The vertical singlet–triplet gap of SiN⁺, by partitioning

SiN⁺ has a bond of 1.79 Å, with z pointing from Si to N. Ĥ is the Coulomb Hamiltonian of 8 electrons (12 more are frozen) in 8 orbitals: 5σ² 6σ² 7σ² 2π² of Hartree–Fock (ROHF) in cc-pVTZ, and the 3 virtual combinations closest to the STO-3G space. Its rounded integrals define a finite-basis problem, not the continuum one. Energies are in mEh, with totals counted from E(ROHF) = −343.002 Eh. The spin-averaged Fock levels are 5σ −1296 (81% on N), 6σ −853 (56% on Si), 7σ −677 (56% on Si), 2π −468 (91% on N), 3π −140 (92% on Si) and 8σ 132 (69% on Si). Percentages are uncertified weights of orbitals on atoms and, below, of vectors in excitations i → a of the ROHF determinant (only the largest are listed). The active orbitals are then relaxed to minimize the mean energy of the two states below (CASSCF), and keep their names.

Bound G = E(triplet) − E(singlet) between the lowest states of each spin in these orbitals (labels in C₂v), from growing sets of perturbatively selected configurations. Bounds are rounded outwards. Widths are taken from the printed bounds; other table entries, intermediate steps and diagnostics use unrounded values.

As an exception, the bounds on G come from the printed bounds on the two energies. The Ritz bound U is rounded up.

Each set starts from the heaviest configuration in its spin's lowest state, as found by an untimed diagonalization. The kept configurations give a Ritz bound U, with residual r. Replacing Ĥ's block among the others by anything smaller gives a lower bound, as a small Schur complement. Two choices are a flat floor q, and a scaled diagonal U + κ(D − U), with D each configuration's mean energy. The best q and κ are found from that whole block, and proved by Cholesky factorizations. For small r, the scaled bound is usually about U − e₂/κ, where e₂ = Σr²/(D − U) is the second-order correction.

The singlet (492 ¹A₁ states) starts from another filling of 2π². Left outside is a state that is 68% other fillings of 2π², too low for a useful κ. With a residual norm of 347.81 and q = 12, the flat bound is 54.71 − √(42.71² + 347.81²) ≈ −295.8.
kept | ms | U | ‖r‖ | q | flat bound | e₂ | κ | scaled bound | state that limits κ
1 | 84 | 97.5 | 348 | 12 | −295.8 | – | – | – | 68% other fillings of 2π²
5 | 96 | 46.3 | 269 | 23 | −276.4 | – | – | – | 46% 7σ² → 2π²
15 | 190 | 17.0 | 213 | 25 | −228.9 | 31.8 | 0.01 | −225.2 | 47% 7σ² → 2π²
45 | 200 | −8.0 | 129 | 206 | −359.1 | 8.59 | 0.32 | −295.3 | 50% 7σ² → 2π²
107 | 230 | −14.8 | 77.5 | 480 | −76.4 | 2.83 | 0.54 | −57.0 | 19% 6σ 7σ² → 2π² 8σ
223 | 420 | −17.6 | 37.1 | 546 | −26.9 | 0.583 | 0.61 | −19.0 | 44% 6σ 7σ² → 2π² 8σ
With 107 kept, the scaled bound is 39 under the uncertified −18.381, and the flat one 58. Plain U − e₂ is no bound: with 15 kept it gives −14.8, above that −18.381.

The triplet (584 ³A₂ states) starts from ROHF's occupations. Its largest second-order terms are 14.9 (7σ 2π → 3π 8σ), 6.16 (6σ 7σ → 3π²) and 5.72 (7σ² → 8σ²). With a residual norm of 281.84 and q = 155, the flat bound is 80.08 − √(74.92² + 281.84²) ≈ −211.6.
kept | ms | U | ‖r‖ | q | flat bound | e₂ | κ | scaled bound | state that limits κ
1 | 240 | 5.2 | 282 | 155 | −211.6 | 69.7 | 0.37 | −133.0 | 60% 7σ² → 2π 3π
5 | 270 | −8.6 | 253 | 156 | −195.5 | 53.9 | 0.39 | −119.5 | 57% 7σ² → 2π 3π
16 | 240 | −27.1 | 223 | 192 | −176.7 | 35.7 | 0.48 | −97.1 | 61% 7σ² → 2π 3π
49 | 220 | −54.8 | 112 | 193 | −126.9 | 7.62 | 0.51 | −71.2 | 59% 7σ² → 2π 3π
124 | 310 | −60.9 | 61.2 | 494 | −70.2 | 1.74 | 0.63 | −64.1 | 31% 7σ² → 3π²
265 | 570 | −62.26 | 32.5 | 511 | −64.48 | 0.440 | 0.64 | −63.00 | 33% 7σ² → 3π²
With 124 kept, the scaled bound is 1.4 under the uncertified −62.727, and the flat one 7.5. Plain U − e₂ is no bound: with 5 kept it gives −62.5, above that −62.727. Ignoring the signs outside the kept 124, as Gershgorin's discs do, would cut κ from 0.63 to −0.14.

Factorizations show that no other symmetry of either spin in this space falls below its bound. Row by row, with the better lower bound, G lies in [−230.5, 301.0], [−165.8, 267.8], [−114.1, 198.1], [−63.2, 240.5], [−49.3, −3.9] and [−45.40, −43.26]. The last is [−1.236, −1.177] eV, with a width of 4.8% of the uncertified |G| = 44.35 mEh. In this space the triplet is lower, as row 5 is the first to show.

Varying Si–N, with new orbitals and about 45% kept:
Si–N | singlet | energy | triplet | energy | G
1.60 Å | ¹A₁, 44% 7σ² → 2π² | [−41.7, −38.7] | ³B₁, 64% 7σ → 2π | [−57.2, −55.4] | [−18.5, −13.7]
1.79 Å | ¹A₁, 86% other fillings of 2π² | [−19.0, −17.6] | ³A₂, 93% ROHF's occupations | [−63.00, −62.26] | [−45.40, −43.26]
2.10 Å | ¹A₁, 80% other fillings of 2π² | [4.5, 6.0] | ³A₂, 89% ROHF's occupations | [−43.56, −42.88] | [−49.56, −47.38]
2.40 Å | ¹A₁, 69% other fillings of 2π² | [42.6, 43.9] | ³A₂, 82% ROHF's occupations | [−16.89, −16.60] | [−60.79, −59.20]
2.90 Å | ¹A₁, 75% other fillings of 2π² | [88.84, 88.96] | ³A₂, 61% ROHF's occupations | [−47.4, 0.7] | [−136.36, −88.14]

So G falls at each step from 1.60 Å to 2.90 Å.